Bounds on ground-state correlations in the t–J model on the chain of face-sharing octahedra at n = 5/6

Spin-½ electrons move on an infinite one-dimensional lattice with sites A, B and C in each cell, and the operators c are projected so that no site is doubly occupied. Each cell's bonds, with the far end's cell offset in brackets, are of two types:
  α (in triangles): A–B, A–C, B–C, with t = −1, J = 0.3
  β (between triangles): A–B(1), A–C(1), B–A(1), B–C(1), C–A(1), C–B(1), with t = −0.5, J = 0.07
Each site has six bonds.

  H = Σ_bonds [−t T_ij + J(S_i·S_j − (1/4) n_i n_j)],

with T_ij = Σ_σ (c†_iσ c_jσ + h.c.), n_i = n_i↑ + n_i↓ and S_i the spin at i. There are n = 5/6 electrons per site, or 5/2 per cell, and e is the ground-state energy per site. What can be proved about ⟨S(A0)·S(B0)⟩ and ⟨T(A0,B1)⟩ and about other local means, in any ground state averaged over the translations and point symmetries of H? Sites are named by position, so B1 is site B of cell 1.

Bounds and proved ranges are rounded outwards (lower ends down, upper ends up), and a tiny safety margin can shift even round values. Percentages and ratios come from the printed numbers.

Averaging also over spin rotations changes none of the means bounded here. The state's expectation values (moments) have the given density, and obey four more kinds of constraint. Minimizing and maximizing a mean over all symmetric moments that do so is a semidefinite program, whose dual certifies the range.

Positivity: ⟨O†O⟩ ≥ 0 for every O on one bond, and for all linear combinations of the following. Operators are taken from windows: those of radius 0 to 5, counted in bonds, around the site A0 hold 1, 7, 15, 21, 27 and 33 sites. The largest supplies c_i. That of radius 1 supplies S_i; n_i; c†_i c_j; c_i c_j; ñ_i c_j; S_i c_j; S_i S_j; S_i c_l; ñ_i c_l. Here a pair i, j is a bond; l is two bonds from i; ñ_i = n_i − 2/3. Adjoints and all spin components are included. Positivity is also imposed for all O on the sites A0 B0 C0 A1 B1. These involve 715 moments and give e ≥ −0.6118.

Energy: a ground state lies below every trial state. Uncorrelated sites, filled at random, have energy −11/144. A Fermi sea with one fixed spin direction on each site (a net spin of 0.42 per site) gives e ≤ −0.5455. Matrix-product states of bond dimension 16, 40 and 100 give e ≤ −0.5462, −0.5473 and −0.5486. So the moments' energy is held below −0.5486.

Stationarity: ⟨[H, O]⟩ = 0 for every number-conserving O. A search among O of low degree gave two independent equations with no new moments.

Stability: the state is a ground state of H − μN for some chemical potential μ, so ⟨O†[H − μN, O]⟩ ≥ 0. This is imposed for linear combinations of one-site operators from the window of radius 1. Since μ is unknown, they have to conserve N. For Hermitian O it is the sum rule ⟨[O, [H, O]]⟩ ≥ 0:
  O = n(A0) gives −2⟨T(A0,B0)⟩ − 2⟨T(A0,B1)⟩ ≥ 0;
  O = Sᶻ(A0) gives −0.5⟨T(A0,B0)⟩ − 0.4⟨S(A0)·S(B0)⟩ − 0.5⟨T(A0,B1)⟩ − (14/75)⟨S(A0)·S(B1)⟩ ≥ 0.

The table has the proved ranges as constraints are added, and then as some are weakened again.
constraints | ⟨S(A0)·S(B0)⟩ | ⟨T(A0,B1)⟩ | seconds
single bonds and energy | −0.626 to 0.194 | −0.334 to 0.095 | <0.1
positivity and energy | −0.239 to 0.170 | −0.299 to −0.106 | 9
+ stationarity | −0.239 to 0.170 | −0.298 to −0.106 | 9
+ stability | −0.239 to 0.170 | −0.298 to −0.106 | 9
no energy ceiling | −0.251 to 0.198 | −0.303 to 0.001 | 6
no energy ceiling and no stability | −0.251 to 0.209 | −0.303 to 0.302 | 5
For ⟨S(A0)·S(B0)⟩, stationarity leaves the range as it is. The ceiling adds little. For ⟨T(A0,B1)⟩, stationarity narrows the range hardly at all. With no ceiling it is 1.6 times as wide, and there stability cuts 50% of the range.

With all constraints, the proved ranges are these, beside uncertified values.
mean | bonds apart | proved range | best trial state | mean field
⟨T(A0,B1)⟩ | 1 | −0.298 to −0.106 | −0.172 | −0.212
⟨T(A0,B0)⟩ | 1 | −0.334 to −0.128 | −0.282 | −0.333
⟨T(B0,B2)⟩ | 2 | −0.318 to 0.310 | −0.027 | 0.000
⟨T(B0,B1)⟩ | 2 | −0.257 to 0.207 | −0.023 | −0.212
⟨T(B0,C2)⟩ | 2 | −0.185 to 0.257 | 0.019 | 0.000
⟨S(A0)·S(B0)⟩ | 1 | −0.239 to 0.170 | −0.069 | 0.167
⟨S(A0)·S(B1)⟩ | 1 | −0.250 to 0.173 | 0.006 | 0.171
⟨S(B0)·S(B2)⟩ | 2 | −0.554 to 0.192 | −0.047 | 0.174
⟨S(B0)·S(B1)⟩ | 2 | −0.353 to 0.177 | −0.066 | 0.171
⟨S(B0)·S(C2)⟩ | 2 | −0.528 to 0.191 | −0.083 | 0.174
⟨n(A0) n(B1)⟩ | 1 | 0.666 to 0.713 | 0.680 | 0.683
⟨n(A0) n(B0)⟩ | 1 | 0.666 to 0.710 | 0.669 | 0.667
⟨n(B0) n(B1)⟩ | 2 | 0.666 to 0.739 | 0.682 | 0.683
⟨n(B0) n(C2)⟩ | 2 | 0.666 to 0.771 | 0.695 | 0.694
⟨n(B0) n(B2)⟩ | 2 | 0.666 to 0.772 | 0.694 | 0.694

The sign of the spin correlation is left open for ⟨S(A0)·S(B0)⟩, ⟨S(A0)·S(B1)⟩, ⟨S(B0)·S(B2)⟩, ⟨S(B0)·S(B1)⟩ and ⟨S(B0)·S(C2)⟩. The ranges exclude none of the mean-field values. The energy itself is known to 13% of the 0.4722 gained over the uncorrelated sites: −0.6118 ≤ e ≤ −0.5486.